Heat-bath dynamics of the paths of a 3-state Markov chain

A doubly infinite sequence of the letters a, b, c is a stationary Markov chain, whose transition matrix is [[1,2,1], [3,0,1], [3,0,1]]/4. At rate 1 each site is redrawn given all the others. Bound the generator's gap Δ in equilibrium.

All bounds are rounded outwards (lower ones down, upper ones up). The percentage width comes from the printed bounds, as does the percentage after “at least”, which is rounded down.

Minus the generator is H = Σhᵢ, with projectors hᵢ = 1 − (conditional average over site i). In each context, with a dot for that site, the odds of a:b:c are
1:6:3 in a·a
1:2:1 in a·c
1:0:1 in b·a c·a
3:0:1 in b·c c·c
Elsewhere its value is forced.
The moves connect all fillings of 2 or more sites, so only constants are invariant.

Path coupling gives Δ ≥ κ if a one-site difference between two copies always heals faster, by κ, than it spreads. The same update rule extends to forbidden configurations, so the copies may pass through those. The difference heals at rate 1, and spreads at the total variation by which it shifts a neighbour's law. When the site beyond is a, b, c, that is:
difference | left | right | worst total
a/b | 9/10, 1/2, 1/2 | 3/5, 0, 1/2 | 3/2
a/c | 3/20, 1/4, 1/4 | 3/5, 0, 1/2 | 17/20
b/c | 3/4, 1/4, 1/4 | 0, 0, 0 | 3/4
So κ = 1 − 3/2 = −1/2, which fails.

H² is H plus anticommutators, and only nearby ones can be negative. They obey {hᵢ,hⱼ} ≥ −c(hᵢ + hⱼ), with c the largest canonical correlation below 1 between the two sites, given the rest. The leading cases, one for each nonzero value:
context | joint weights | c²
a··a | [[1,6,3], [6,0,6], [3,0,3]] | 51/100
a··c | [[1,2,1], [6,0,2], [3,0,1]] | 9/20
b··a | [[1,6,3], [0,0,0], [1,0,1]] | 1/4
So c ≤ 0.715: H² ≥ (1 − 2c)H has coefficient −0.43 and fails.

The transfer matrix on a, b, c is [[1,2,1], [3,0,1], [3,0,1]]/4. From (2x + 1)x(x − 1) = 0 its top eigenvalue is 1, with left vector (2, 1, 1) and right (1, 1, 1). So P(aa) = 1/8, P(ab) = 1/4, P(ac) = 1/8, P(ba) = 3/16, P(bc) = 1/16, P(ca) = 3/16, P(cc) = 1/16.

Upper bounds. A test function Σₓe^(ikx)uₓ gives Δ ≤ f/S, its Dirichlet form over its variance, per site. Below, [w] is 1 where the string w occurs and 0 elsewhere. For u = [a] − [b] at k = π, f sums probability × rate × |change|² over one direction of each move that contributes: (b→a)a 3/16 × 1/10 × 4; (b→a)c 1/16 × 1/4 × 4; a(c→a)a 3/32 × 1/10 × 1; a(c→a)c 1/32 × 1/4 × 1; a(c→b)a 3/32 × 3/5 × 1; a(c→b)c 1/32 × 1/2 × 1; b(c→a)a 3/64 × 1/2 × 1; b(c→a)c 1/64 × 3/4 × 1; c(c→a)a 3/64 × 1/2 × 1; c(c→a)c 1/64 × 3/4 × 1. S is the Fourier sum of the covariances at all distances. The best few distinct bounds from each length of string, with k the best multiple of π/2 or π/3 for each u:
u | mean | covariance at distance 0, 1, … | k | S | f | Δ ≤
[a] | 1/2 | 1/4, −1/8, 1/16 | π | 3/4 | 39/320 | 13/80
[b] | 1/4 | 3/16, −1/16, 1/32 | π | 7/16 | 17/160 | 17/70
[a] − [b] | 1/4 | 11/16, −3/8, 3/16 | π | 35/16 | 19/64 | 19/140
[a] − [c] | 1/4 | 11/16, −3/16, 3/32 | π | 23/16 | 73/160 | 73/230
[ab] | 1/4 | 3/16, −1/16, 1/32 | π | 7/16 | 17/160 | 17/70
[ba] | 3/16 | 39/256, −9/256, 9/256 | π | 93/256 | 141/1280 | 47/155
[aba] | 3/16 | 39/256, −9/256, 9/256 | π | 93/256 | 141/1280 | 47/155
[bab] | 3/32 | 87/1024, −9/1024, 27/1024 | π | 195/1024 | 27/256 | 36/65
Optimizing u on 2, 3, 4, 5, 6 sites (4, 10, 24, 58, 140 parameters, 0.1 s) gives Δ ≤ 0.1308, 0.12245, 0.12205, 0.12202, 0.12202 at k = π.

Lower bounds. Let εₘ be the least nonzero level of m consecutive terms with the worst fixed boundary. Terms more than 1 apart commute, so their products are ≥ 0, and ‖h‖ ≤ 1. Squaring the block and adding its translates, as Knabe did, then gives Δ ≥ (mεₘ − 1)/(m − 1), which no length below makes positive. Gosset and Mozgunov's weights j(m + 1 − j) on the terms give (28/27)(ε₆ − 3/28) at m = 6. A semidefinite program also finds a γ for which H² − γH splits into positive m-term pieces and positive distant products, so Δ ≥ γ.
m | largest matrix | εₘ ≥ | that boundary | Gosset–Mozgunov | unknowns in the program | γ | seconds
2 | 7 | 0.2858 | a…a | none | 10 | fails (≈ −0.038) | 0.02
3 | 17 | 0.2463 | a…c | none | 87 | 0.1129 | 0.05
4 | 41 | 0.2013 | a…a | 0.00154 | 577 | 0.1208 | 0.2
5 | 99 | 0.1810 | a…c | 0.0417 | 3532 | 0.12168 | 7
6 | 239 | 0.1659 | a…c | 0.0609 | – | not run | 0.09

So 0.12168 ≤ Δ ≤ 0.12202, a width of 0.28% of the upper bound. The level ε₆ exceeds Δ by at least 35%.